The Hartree–Fock weight in CN⁺, from energy moments

CN⁺ has a bond of 1.17 Å, with z pointing from C to N. Ĥ is the Coulomb Hamiltonian of 8 electrons (4 more are frozen) in 8 orbitals: 3σ² 4σ² 1π⁴ of Hartree–Fock (RHF) in cc-pVTZ, and the span of their 4 most occupied MP2 natural virtuals. Its rounded integrals define a finite-basis problem, not the continuum one. Energies are in mEh, with totals counted from E(RHF) = −91.641 Eh. The Fock levels are 3σ −1655 (58% on N), 4σ −986 (67% on N), 1π −913 (55% on N), 5σ −439 (68% on C), 2π −109 (55% on C) and 6σ 703 (56% on C). Percentages are uncertified weights of orbitals on atoms and, below, of vectors in excitations i → a of the RHF determinant (only the largest are listed).

ψ is the lowest of 492 ¹A₁ states (in C₂v), with energy E₀. Bound w = |⟨Φ|ψ⟩|², for the RHF determinant Φ, from its Lanczos coefficients a_k (diagonal) and b_k, which encode its energy moments, and a sharp floor under the second level. Bounds are rounded outwards. Widths are taken from the printed bounds; other table entries, intermediate steps and diagnostics use unrounded values.

As exceptions, (V/D)², the share of the variance and the share of the slack come from the printed numbers.

The second ¹A₁ level (32% 4σ → 5σ), rounded down, is β = 5. A verified Cholesky factorization of Ĥ − β plus a rank-one term proves that only ψ lies below it (this step needs the whole matrix, and is not timed below). So w is Φ's whole weight below 5. These are the heaviest excitations in ψ, each with the norm V and mean energy D of its part of ĤΦ, and the first-order weight (V/D)² (all uncertified):
excitation | coupling V | energy D | (V/D)² | weight in ψ
4σ² → 5σ² | 182 | 531 | 0.12 | 0.068
4σ 1π → 5σ 2π | 359 | 1226 | 0.086 | 0.060
1π² → 2π² | 363 | 1390 | 0.068 | 0.042
4σ → 5σ | 0 | – | 0 | 0.019
4σ² 1π² → 5σ² 2π² | 0 | – | 0 | 0.0089

Their V² make up 69% of the variance, b₁² = 653.32². With a₁ = 0, Cantelli's inequality gives w ≥ 5²/(5² + 653.32²) ≈ 5.8×10⁻⁵. Next, a₂ = 2310.60, so the Ritz values are 1155.3 ∓ √(1155.3² + 653.32²) = −171.93 and 2482.53. As E₀ is below the first, averaging (Ĥ − 2482.53)² in Φ gives w ≤ (653.32² + 2482.53²)/2654.46² ≈ 0.936 (Gauss). For the other side, the pivots of the Lanczos matrix minus β start from d₁ = −5, with d₂ = 2310.60 − 5 + 653.32²/5 = 87671.0. Closing the chain with a* = β + b₂²/d₂ = 5 + 1433.12²/87671.0 = 28.4 makes β an eigenvalue, with the levels −779.4, 5 and 3113.4 (Gauss–Radau) and the lowest eigenvector (1, −1.1930, 2.1164). No spectrum with these moments has less weight below β (Chebyshev–Markov–Stieltjes), so w ≥ 1/(1 + 1.1930² + 2.1164²) ≈ 0.144.

Repeating this for 10 steps (4 ms to find a_k and b_k), the lowest levels also enclose E₀ (Lehmann, Ritz). The last column uses the uncertified w = 0.7664:
k | a_k | b_k | d_k | a* | E₀ ≥ | E₀ ≤ | w ≥ | w ≤ | width/(1 − w)
1 | 0 | 653 | −5 | −85361 | −85365.9 | 0 | 0 | 1 | 4.3
2 | 2311 | 1433 | 87671 | 28 | −779.5 | −171.9 | 0.144 | 0.936 | 3.4
3 | 3695 | 2039 | 3666 | 1139 | −375.7 | −213.5 | 0.413 | 0.892 | 2.1
4 | 4372 | 2379 | 3232 | 1755 | −292.2 | −229.4 | 0.598 | 0.865 | 1.1
5 | 4511 | 2475 | 2756 | 2228 | −268.4 | −238.1 | 0.685 | 0.843 | 0.68
6 | 4134 | 2125 | 1906 | 2375 | −261.1 | −245.1 | 0.718 | 0.818 | 0.43
7 | 3961 | 1628 | 1586 | 1676 | −257.9 | −250.6 | 0.736 | 0.791 | 0.24
8 | 3900 | 1582 | 2224 | 1131 | −255.5 | −252.6 | 0.753 | 0.779 | 0.11
9 | 3109 | 1682 | 1978 | 1435 | −254.5 | −253.2 | 0.761 | 0.774 | 0.056
10 | 3003 | 1612 | 1567 | 1663 | −254.16 | −253.59 | 0.7645 | 0.7708 | 0.027

At k = 3, 74% of the slack is in the lower bound, whose spectrum puts 0.52 at 5. The true second level has 0.041, and the heaviest excited levels have 0.041 at 5 (32% 4σ → 5σ), 0.061 at 181 (29% 4σ 1π → 5σ 2π) and 0.030 at 1201 (20% 4σ² 1π² → 5σ² 2π²), uncertified. Lowering β to −124 or −202 would leave w ≥ 0.092 or 0. Knowing E₀ = −253.98 would give Eckart's w ≥ 5/258.98 ≈ 0.019, and Gordon's w ≤ 1/(1 + (253.98/653.32)²) ≈ 0.869, and then [0.601, 0.828] at k = 2, [0.709, 0.804] at k = 3 and [0.740, 0.786] at k = 4.

Varying C–N, with new orbitals each time:
C–N | b₁ | a₂ | b₂ | β | w ≥ (Cantelli) | w at k = 2 | w later | heaviest excitation
1.00 Å | 615 | 2584 | 1464 | 44 | 0.005 | [0.205, 0.952] | [0.7832, 0.7879] at k = 11 | 5.9% 4σ → 5σ
1.17 Å | 653 | 2311 | 1433 | 5 | 5×10⁻⁵ | [0.144, 0.936] | [0.7657, 0.7692] at k = 11 | 6.8% 4σ² → 5σ²
1.40 Å | 623 | 1936 | 1310 | −105 | none | [0.018, 0.921] | [0.7296, 0.7318] at k = 11 | 7.0% 1π² → 2π²
1.60 Å | 569 | 1663 | 1191 | −130 | none | [0.004, 0.913] | [0.6908, 0.6946] at k = 12 | 10% 1π² → 2π²
1.90 Å | 521 | 1384 | 1088 | −132 | none | [0.002, 0.900] | [0.6393, 0.6419] at k = 14 | 18% 1π² → 2π²

So w falls at each step from 1.00 Å to 1.90 Å.